Raising a 2-RDM bound without knowing the answer: 8 electrons in 6 orbitals of the molecule CH₅NOS (SMILES CSNO) with its C–S bond stretched to 3.15 Å

The molecule CH₅NOS (SMILES CSNO), with its C–S bond stretched from 1.82 to 3.15 Å. Bond lengths in Å: S–N 1.72. We keep 8 electrons in 6 localized RHF/6-31G* orbitals, and freeze the other 34. Filled in the mean field: 1 = σ(S–N), 2 = s(S), 3 = p(S), 4 = σ(C–S). Empty: 5 = σ*(C–S), 6 = σ*(S–N).

H = Σ h_pq E_pq + ½ Σ (pq|rs)(E_pq E_rs − δ_qr E_ps), where E_pq = a_p†a_q + b_p†b_q, and a and b annihilate up and down electrons. Our bounds are for this finite model, defined by these rounded integrals, with h_pq = h_qp, (pq|rs) = (qp|rs) = (rs|pq) and all others zero. Repulsion integrals under 6 were replaced by their mean field. All energies are in millihartree.
h11 = −3535, h22 = −3504, h33 = −3043, h44 = −2543, h55 = −2132, h66 = −2730, h12 = −233, h13 = −5, h14 = −22, h16 = −229, h24 = −71, h25 = 35, h26 = −115, h34 = −3, h45 = 629, h46 = −18, h56 = 9
(11|11) = 699, (11|22) = 362, (11|33) = 382, (11|44) = 292, (11|55) = 256, (11|66) = 561, (22|22) = 553, (22|33) = 466, (22|44) = 349, (22|55) = 291, (22|66) = 401, (33|33) = 467, (33|44) = 322, (33|55) = 271, (33|66) = 386, (44|44) = 360, (44|55) = 351, (44|66) = 298, (55|55) = 408, (55|66) = 260, (66|66) = 512
(12|12) = 20, (13|13) = 18, (14|14) = 9, (16|16) = 143, (23|23) = 97, (24|24) = 53, (25|25) = 38, (26|26) = 55, (34|34) = 16, (35|35) = 10, (36|36) = 22, (45|45) = 138, (46|46) = 12, (56|56) = 10
(11|12) = 39, (11|16) = −95, (11|26) = 77, (11|45) = −95, (11|46) = 6, (11|56) = −8, (22|12) = −7, (22|16) = 84, (22|24) = −12, (22|25) = 10, (22|26) = −29, (22|45) = −133, (33|12) = 15, (33|16) = 64, (33|26) = 16, (33|45) = −111, (44|12) = 7, (44|16) = 42, (44|24) = 27, (44|25) = −22, (44|45) = −15, (44|46) = 6, (55|16) = 26, (55|24) = 17, (55|25) = −19, (55|45) = 65, (66|12) = 18, (66|16) = −55, (66|26) = 40, (66|45) = −98
(12|16) = 13, (12|26) = 30, (12|45) = −6, (13|23) = 16, (13|36) = 17, (14|15) = −6, (14|24) = 7, (14|25) = −6, (14|46) = 9, (14|56) = −9, (15|46) = −7, (16|26) = −12, (16|45) = −27, (23|34) = 7, (23|36) = 20, (24|25) = −45, (24|46) = 9, (24|56) = −9, (25|46) = −8, (25|56) = 8, (26|45) = −6, (34|35) = −13, (46|56) = −10

We want a good lower bound on the energy E of the lowest singlet, and will compare with a trial state only at the end. The variational 2-RDM (two-electron reduced density matrix) lower bound, or bootstrap, is a semidefinite program. Its unknowns are the one- and two-body moments (expectation values), and it minimizes ⟨H⟩ under conditions that the true state meets. The moments that it finds, the minimizer, need not be those of any state. They can be taken real, and averaged over spin rotations. We start with the sum rules ⟨N⟩ = 8, ⟨E_pq N⟩ = 8⟨E_pq⟩ and ⟨S²⟩ = 0, and with ⟨O†O⟩ ≥ 0 for every O that removes two electrons (the P condition), adds two (Q) or moves one (G). At each step we try further conditions, going on to larger ones, up to a limit, if none gains much. We shortlist them by their results, and from that list keep the cheapest that gains at least nine tenths as much as the best.

For orbital 1, say, α1 = a1†a1, β1 = b1†b1, α1′ = 1 − α1, n1 = E11, m1 = 2 − n1, S1 is its spin, and z1, s1 and d1 project on zero, single and double occupation. Numbers are computed in floating point unless they are called proved. Proved bounds are rounded outwards. Unproved energies and gains can be off by 1 in their last digit, as we round them so that they add up. Working uses the printed numbers, an expectation value given without working uses the unrounded moments, and a 0 may be a small number rounded.

Step 1. P, Q and G give −14979.476. We show a few of the moments, rounded, in units of 10⁻⁴.
moment | meaning | minimizer
n5 | electrons in σ*(C–S) | 2795
m4 | holes in σ(C–S) | 2731
n6 | electrons in σ*(S–N) | 267
m4n5 | holes in σ(C–S) times electrons in σ*(C–S) | 5282
m1n6 | holes in σ(S–N) times electrons in σ*(S–N) | 453
n5n6 | electrons in σ*(C–S) times electrons in σ*(S–N) | 250
S4·S5 | spin correlation of σ(C–S) and σ*(C–S) | −131
S2·S4 | spin correlation of s(S) and σ(C–S) | −14
S1·S4 | spin correlation of σ(S–N) and σ(C–S) | −11
E54² | a pair from σ(C–S) to σ*(C–S) | −6538
E61² | a pair from σ(S–N) to σ*(S–N) | −1968
E54 | an electron from σ(C–S) to σ*(C–S) | 1029

Erdahl's T1 condition is ⟨O†O + OO†⟩ ≥ 0 for any sum O of products of three annihilators. The three-body terms cancel. T2 is like T1, but for products of a creator followed by two annihilators. The negative eigenvalues of the whole T1 matrix, over spin orbitals, add up to −317 in those units, with most weight on products of the orbitals 156 (18%), 146 (14%), 456 (12%) and 145 (8%). Those of T2 add up to −2315, led by 6†56 (6%), 6†46 (5%), 5†16 (5%) and 6†16 (5%).

To find the numbered tests, we scan thousands of simple inequalities at the minimizer, and pick a few that it breaks, favouring short ones with a large estimated gain.

(1) This tests the amplitude for moving a pair from σ(S–N) to s(S) with the T1 operators u = a1b1a6, v = a2b2a6 and w = a4b4a6, writing (u,v) for ⟨u†v + vu†⟩.
(u,u) = ⟨α1β1α6 + α1′β1′α6′⟩ = ⟨½ n6 + z1 − ½ m1n6⟩ = ½(267) + 101 − ½(453) = 8
(v,v) = ⟨α2β2α6 + α2′β2′α6′⟩ = ⟨½ n6 + z2 − ½ m2n6⟩ = ½(267) + 21 − ½(84) = 112.5
(w,w) = ⟨α4β4α6 + α4′β4′α6′⟩ = ⟨½ n6 + z4 − ½ m4n6⟩ = ½(267) + 1260 − ½(207) = 1290
(u,v) = ⟨a2†b2†b1a1⟩ = ⟨½ E21²⟩ = ½(65) = 32.5
(u,w) = ⟨a4†b4†b1a1⟩ = ⟨½ E41²⟩ = ½(−73) = −36.5
(v,w) = ⟨a4†b4†b2a2⟩ = ⟨½ E42²⟩ = ½(204) = 102
For O = 19u − 6v + w, (O,O) = 361(8) + 36(112.5) + 1290 − 228(32.5) + 38(−36.5) − 12(102) = −1793, which is impossible.

T2′ extends T2 by letting each of its two squares add its own single annihilators, on any of the same orbitals, to O. Braces limit O to some orbitals. Three sets in braces give the orbitals for each of O's three factors.
A condition's cost is its number of Lagrange multipliers: one for an equation or inequality, and r(r + 1)/2 for each spin block with r rows, which makes 2034 for P, Q and G. Its least eigenvalue is that of its matrix at the current minimizer, in the moments' units, with a row for each distinct product of operators. Its gain is the rise in the bound when we add it and solve again.
To search for good orbitals for a type of condition, we estimate the gains of many choices, solve with up to three of the most promising, and list the best. Other candidates may just take the orbitals of a numbered test. In all we solve with 12 conditions, and list 7.
condition | cost | least eigenvalue | gain
(1) alone | 1 | – | 0.047
(1) with any coefficients | 6 | −4.5 | 0.049
T1 on {2,4,5} | 37 | −5.8 | 0.078
T2 on {3,5} | 39 | −0.93 | 0.006
T2 on {6}†{1,6}{4,5} | 46 | −28 | 0.341
T2′ on {6}†{6}{4,5} | 58 | −9.8 | 0.040
T1 on {1,5,6}{4,5,6}{4,5,6} | 163 | −24 | 0.265
We keep T2 on {6}†{1,6}{4,5}, and the bound rises to −14979.135.

Step 2. From here on we mostly pick moments that have changed a lot, or that a test below depends on.
moment | meaning | last minimizer | minimizer
m3 | holes in p(S) | 26 | 20
m4n5 | holes in σ(C–S) times electrons in σ*(C–S) | 5282 | 5303
m4n6 | holes in σ(C–S) times electrons in σ*(S–N) | 207 | 260
S5·S6 | spin correlation of σ*(C–S) and σ*(S–N) | −6 | −15
E54² | a pair from σ(C–S) to σ*(C–S) | −6538 | −6555

The negative eigenvalues of T1 add up to −246, led by 156 (12%), 146 (11%), 155 (10%) and 145 (9%). Those of T2 add up to −1944, led by 5†46 (6%), 4†15 (5%), 5†45 (4%) and 5†16 (4%).

(2) This tests the amplitude for moving an electron from σ(C–S) to σ*(C–S) with the T1 operators u = a4b4a5, v = a4a5b5 and w = a2b2a5.
(u,u) = ⟨α4β4α5 + α4′β4′α5′⟩ = ⟨½ n5 + z4 − ½ m4n5⟩ = ½(2798) + 1270 − ½(5303) = 17.5
(v,v) = ⟨α4α5β5 + α4′α5′β5′⟩ = ⟨½ m4 + d5 − ½ m4n5⟩ = ½(2749) + 1291 − ½(5303) = 14
(w,w) = ⟨α2β2α5 + α2′β2′α5′⟩ = ⟨½ n5 + z2 − ½ m2n5⟩ = ½(2798) + 21 − ½(115) = 1362.5
(u,v) = ⟨b5†b4α4′ − b5†b4α5⟩ = ⟨−½ E54n5 + ½ E54m4⟩ = −½(−682) + ½(−657) = 12.5
(u,w) = ⟨a4†b4†b2a2⟩ = ⟨½ E42²⟩ = ½(203) = 101.5
(v,w) = ⟨−a4†b5†b2a2⟩ = ⟨−½ E42E52⟩ = −½(55) = −27.5
For O = 11u − 10v − w, (O,O) = 121(17.5) + 100(14) + 1362.5 − 220(12.5) − 22(101.5) + 20(−27.5) = −653, which is impossible.

(3) The spin of σ(S–N) can couple to p(S) only while that holds one electron, and S1·S3 is −¾ in a singlet and ¼ in a triplet. So S1·S3 ≤ ¼ s3.
⟨¼ s3 − S1·S3⟩ = ¼(3.2) − 2.2 = −1.4, which is impossible.

Doublet or quartet limits O to that spin. We can ask that a few orbitals have a positive reduced density matrix, with only the electron numbers and spins that the other orbitals can complete. Its higher moments are new unknowns, shared with any other condition on those orbitals. A density matrix has a row for each allowed state. Higher moments are chosen to make the least eigenvalue as large as possible, even where kept conditions share them.
We solve with 18 conditions, and list 10.
condition | cost | least eigenvalue | gain
(3) alone | 1 | – | 0.008
(2) with any coefficients | 6 | −2.8 | 0.021
density matrix of {1,3} | 15 | −0.71 | 0.008
T1 on {5}{2,4}{2,4,5} | 22 | −4.5 | 0.050
T2 on {1,3} | 39 | −1.4 | 0.003
T2′ on {1,6}†{5}{4,5} | 108 | −7.5 | 0.042
T1 on {2,4}{2,4,5}{4,5,6} | 146 | −6.8 | 0.116
T1 on {1,5,6}{4,5,6}{4,5,6} | 163 | −19 | 0.067
quartet T2 on {1,4,5,6} | 300 | −27 | 0.453
T2 on {1,6}†{4,5}{1,2,6} | 378 | −23 | 0.378
We keep quartet T2 on {1,4,5,6}, and the bound rises to −14978.682.

Step 3.
moment | meaning | last minimizer | minimizer
n5 | electrons in σ*(C–S) | 2798 | 2782
z4 | σ(C–S) empty | 1270 | 1263
m4n6 | holes in σ(C–S) times electrons in σ*(S–N) | 260 | 125
n5n6 | electrons in σ*(C–S) times electrons in σ*(S–N) | 301 | 166
E21 | an electron from σ(S–N) to s(S) | 50 | 57

The negative eigenvalues of T1 add up to −94, led by 266 (17%), 166 (13%), 455 (11%) and 156 (11%). Those of T2 add up to −919, led by 1†26 (6%), 1†16 (4%), 6†45 (4%) and 5†45 (4%).

(4) This tests the amplitude for moving an electron from σ(C–S) to σ*(C–S) with the T1 operators u = a4b4a5, v = a4a5b5, w = a2b2a5 and x = a3b3a5.
(u,u) = ⟨α4β4α5 + α4′β4′α5′⟩ = ⟨½ n5 + z4 − ½ m4n5⟩ = 13
(v,v) = ⟨α4α5β5 + α4′α5′β5′⟩ = ⟨½ m4 + d5 − ½ m4n5⟩ = 14
(w,w) = ⟨α2β2α5 + α2′β2′α5′⟩ = ⟨½ n5 + z2 − ½ m2n5⟩ = 1366
(x,x) = ⟨α3β3α5 + α3′β3′α5′⟩ = ⟨½ n5 + z3 − ½ m3n5⟩ = 1386
(u,v) = ⟨b5†b4α4′ − b5†b4α5⟩ = ⟨−½ E54n5 + ½ E54m4⟩ = 10
(u,w) = ⟨a4†b4†b2a2⟩ = ⟨½ E42²⟩ = 93
(u,x) = ⟨a4†b4†b3a3⟩ = ⟨½ E43²⟩ = 50
(v,w) = ⟨−a4†b5†b2a2⟩ = ⟨−½ E42E52⟩ = −25
(v,x) = ⟨−a4†b5†b3a3⟩ = ⟨−½ E43E53⟩ = −12
(w,x) = ⟨a3†b3†b2a2⟩ = ⟨½ E32²⟩ = 11
For O = 18u − 13v − w − x, (O,O) = 324(13) + 169(14) + 1366 + 1386 − 468(10) − 36(93) − 36(50) + 26(−25) + 26(−12) + 2(11) = −1438, which is impossible.

We solve with 15 conditions, and list 7.
condition | cost | least eigenvalue | gain
(4) alone | 1 | – | 0.019
T2 on {1,2} | 39 | 4.2 | 0.000
T1 on {5}{2,3,4}{2,3,4,5} | 84 | −4.5 | 0.059
T2 on {1,2,4,5}†{4}{1,2} | 172 | −4.0 | 0.073
T1 on {4,5}{2,4,6}{2,5,6} | 181 | −5.0 | 0.080
T2′ on {1,2,4,6}†{5,6}{5,6} | 361 | −5.0 | 0.255
quartet T2 on {1,2,4}†{1,4,5,6}{2,4,5,6} | 465 | −7.1 | 0.347
We keep quartet T2 on {1,2,4}†{1,4,5,6}{2,4,5,6}, and the bound rises to −14978.335.

Step 4. The unit is now 10⁻⁵.
moment | meaning | last minimizer | minimizer
m1m2 | holes in σ(S–N) times holes in s(S) | 328 | 179
m4n5 | holes in σ(C–S) times electrons in σ*(C–S) | 52812 | 52899
S1·S2 | spin correlation of σ(S–N) and s(S) | −47 | −77
E42² | a pair from s(S) to σ(C–S) | 1869 | 1554
E54m4 | an electron from σ(C–S) to σ*(C–S), times holes in σ(C–S) | −6592 | −6561

The negative eigenvalues of T1 add up to −564, led by 166 (19%), 455 (14%), 266 (12%) and 145 (8%). Those of T2 add up to −6090, led by 6†45 (4%), 1†16 (4%), 5†45 (4%) and 4†45 (4%).

(5) This tests the amplitude for moving an electron from σ(C–S) to σ*(C–S) with the T1 operators u = a4a5b5, v = a4b4a5, w = a2a4b5 and x = a2b2a5.
(u,u) = ⟨α4α5β5 + α4′α5′β5′⟩ = ⟨½ m4 + d5 − ½ m4n5⟩ = 123
(v,v) = ⟨α4β4α5 + α4′β4′α5′⟩ = ⟨½ n5 + z4 − ½ m4n5⟩ = 131
(w,w) = ⟨α2α4β5 + α2′α4′β5′⟩ = ⟨½ n5 + ¼ m2m4 − ¼ m2n5 − ¼ m4n5 + ⅓ S2·S4 − ⅓ S2·S5 − ⅓ S4·S5⟩ = 979
(x,x) = ⟨α2β2α5 + α2′β2′α5′⟩ = ⟨½ n5 + z2 − ½ m2n5⟩ = 13649
(u,v) = ⟨b5†b4α4′ − b5†b4α5⟩ = ⟨−½ E54n5 + ½ E54m4⟩ = 97
(u,w) = ⟨a5†a2α4′ − a5†a2β5⟩ = ⟨−½ E52n5 + ⅙ E52m4 + ⅙ E54E42⟩ = −311
(u,x) = ⟨−a4†b5†b2a2⟩ = ⟨−½ E42E52⟩ = −208
(v,w) = ⟨a5†b4†b5a2⟩ = ⟨⅙ E42n5 + ⅓ E52E45⟩ = −196
(v,x) = ⟨a4†b4†b2a2⟩ = ⟨½ E42²⟩ = 777
(w,x) = ⟨−a4†b5†b2a5⟩ = ⟨−⅙ E42n5 − ⅓ E52E45⟩ = 196
For O = 17u − 14v + 2w + x, (O,O) = 289(123) + 196(131) + 4(979) + 13649 − 476(97) + 68(−311) + 34(−208) − 56(−196) − 28(777) + 4(196) = −5600, which is impossible.

The Brillouin conditions are ⟨[H, E_pq]⟩ = 0, which holds in any eigenstate.
We solve with 18 conditions, and list 9.
condition | cost | least eigenvalue | gain
Brillouin conditions | 15 | – | 0.007
density matrix of {2,4,5} | 91 | −2.6 | 0.033
(5) for every choice of orbitals | 120 | – | 0.006
T2′ on {1,2,4,6}†{5,6}{5,6} | 361 | −33 | 0.154
T2′ on {1,2,4,5}†{5,6}{5,6} | 361 | −35 | 0.161
T2 on {3,4,5} | 423 | −22 | 0.021
T2 on {1,2,4,6}†{2,4,5}{2,4,5} | 744 | −42 | 0.049
quartet T2 on {1,2,4,6}†{1,4,5,6}{2,4,5,6} | 820 | −38 | 0.349
T1 on {1,2,3,4,6} | 875 | −70 | 0.259
We keep quartet T2 on {1,2,4,6}†{1,4,5,6}{2,4,5,6}, and the bound rises to −14977.986.

Step 5. The unit is now 10⁻⁴.
moment | meaning | last minimizer | minimizer
z4 | σ(C–S) empty | 1267 | 1264
m1m4 | holes in σ(S–N) times holes in σ(C–S) | 110 | 131
m4n6 | holes in σ(C–S) times electrons in σ*(S–N) | 139 | 163
E21 | an electron from σ(S–N) to s(S) | 57 | 59
E54m4 | an electron from σ(C–S) to σ*(C–S), times holes in σ(C–S) | −656 | −653

The negative eigenvalues of T1 add up to −51, led by 166 (21%), 455 (17%), 366 (10%) and 456 (8%). Those of T2 add up to −469, led by 6†45 (5%), 1†16 (5%), 5†45 (4%) and 4†45 (4%).

(6) This tests the amplitude for moving an electron from σ(C–S) to σ*(C–S) with the T1 operators u = a4b4a5, v = a4a5b5, w = a2b2a5 and x = a3b4a5.
(u,u) = ⟨α4β4α5 + α4′β4′α5′⟩ = ⟨½ n5 + z4 − ½ m4n5⟩ = 12
(v,v) = ⟨α4α5β5 + α4′α5′β5′⟩ = ⟨½ m4 + d5 − ½ m4n5⟩ = 12
(w,w) = ⟨α2β2α5 + α2′β2′α5′⟩ = ⟨½ n5 + z2 − ½ m2n5⟩ = 1363
(x,x) = ⟨α3β4α5 + α3′β4′α5′⟩ = ⟨½ n5 + ¼ m3m4 − ¼ m3n5 − ¼ m4n5 − ⅓ S3·S4 + ⅓ S3·S5 − ⅓ S4·S5⟩ = 104
(u,v) = ⟨b5†b4α4′ − b5†b4α5⟩ = ⟨−½ E54n5 + ½ E54m4⟩ = 10
(u,w) = ⟨a4†b4†b2a2⟩ = ⟨½ E42²⟩ = 77
(u,x) = ⟨−a4†a3β4′ + a4†a3α5⟩ = ⟨−½ m4E43 + ⅙ E43n5 − ⅙ E53E45⟩ = 16
(v,w) = ⟨−a4†b5†b2a2⟩ = ⟨−½ E42E52⟩ = −20
(v,x) = ⟨−a4†b5†b4a3⟩ = ⟨⅙ E53m4 − ⅓ E54E43⟩ = 10
(w,x) = ⟨a3†b4†b2a2⟩ = ⟨½ E32E42⟩ = −2
For O = 15u − 12v − w − x, (O,O) = 225(12) + 144(12) + 1363 + 104 − 360(10) − 30(77) − 30(16) + 24(−20) + 24(10) + 2(−2) = −739, which is impossible.

We solve with 18 conditions, and list 10.
condition | cost | least eigenvalue | gain
T1 on {5}{2,3,4}{2,4,5} | 72 | −3.3 | 0.025
T1 on {1,2,3,6} | 220 | −5.5 | 0.111
T2 on {3,4}†{3,5}{2,4,5} | 308 | −1.5 | 0.014
T2 on {3,4,5} | 423 | −1.8 | 0.015
density matrix of {1,4,5,6} | 507 | −0.47 | 0.273
T1 on {4,5,6}{1,2,5,6}{2,4,5,6} | 685 | −4.5 | 0.066
quartet T2 on {2,3,4,5}†{1,4,5,6}{3,4,5,6} | 820 | −2.7 | 0.039
T1 on {1,2,3,4,6} | 875 | −6.0 | 0.175
all of T1 | 2695 | −6.5 | 0.322
T2′ on {1,2,4,5,6}†{5,6}{1,4,5,6} | 2810 | −4.8 | 0.194
We keep all of T1, and the bound rises to −14977.664.

Step 6.
moment | meaning | last minimizer | minimizer
m1m4 | holes in σ(S–N) times holes in σ(C–S) | 131 | 74
m4n6 | holes in σ(C–S) times electrons in σ*(S–N) | 163 | 97
n5n6 | electrons in σ*(C–S) times electrons in σ*(S–N) | 186 | 102
E42² | a pair from s(S) to σ(C–S) | 155 | 140
E54² | a pair from σ(C–S) to σ*(C–S) | −6555 | −6568

The whole T1 matrix has hardly any negative part. The negative eigenvalues of T2 add up to −158, led by 4†45 (7%), 5†45 (6%), 1†36 (5%) and 1†16 (4%).

We solve with 10 conditions, and list 6.
condition | cost | least eigenvalue | gain
density matrix of {1,4,5,6} | 507 | −0.16 | 0.090
T1 on {1,2,3,4,5} | 875 | 0.20 | 0.000
quartet T2 on {1,2,4,5,6}†{1,3,4,5,6}{2,3,4,5,6} | 2850 | −2.0 | 0.119
T2 on {1,2,3,4,6}†{4,5}{1,2,3,4,5} | 3870 | −1.5 | 0.031
T2 on {1,2,3,4,5,6}†{1,4,5}{2,4,6} | 6429 | −2.4 | 0.096
T2′ on {1,2,4,5,6} | 10455 | −4.4 | 0.191
We keep T2′ on {1,2,4,5,6}, and the bound rises to −14977.473.

We stop here, as the conditions' gains have become small next to their total so far.

How much is still missing? The bound has risen by 2.003, while the sum of T2's negative eigenvalues, in units of 10⁻⁴, has gone from −2315 to −44. But that sum can't see what T2 itself misses, so a small one doesn't mean a small gap. To know, we need an upper bound.
A configuration lists the number of electrons in each orbital. The upper bound comes from a trial state, here the lowest singlet eigenvector, at −14977.447. Its main configurations, with their weights rounded down, are 222200 84.2%, 222020 12.4%, 222110 1.6%, 022202 0.78%, 212120 0.14%, 022022 0.12%. So the gap was 2.029 and is now 0.026, with 99% of it closed.

These six additions cost 14781. Leaving out each addition in turn would lose 0.000, 0.000, 0.000, 0.000, 0.068 and 0.191. So quartet T2 on {1,2,4,6}†{1,4,5,6}{2,4,5,6}, for one, could now be dropped. For comparison, P, Q and G would leave 0.762 with all of T1 at a cost of 2695, or 0.009 with all of T2′ at a cost of 30201.

For the conditions that we kept, the Lagrange multipliers write H as a constant plus terms with nonnegative expectation values (a sum-of-squares certificate, too long to print). Rounding them and the trial state, checking in exact arithmetic and rounding the result outwards proves −14977.474 ≤ E ≤ −14977.446.
Evaluating the certificate in the trial state shows where the remaining gap is, rounded so as to add up: 0.002 in Q, 0.007 in G, 0.006 in all of T1 and 0.011 in T2′ on {1,2,4,5,6}. The other conditions have under 0.001 each.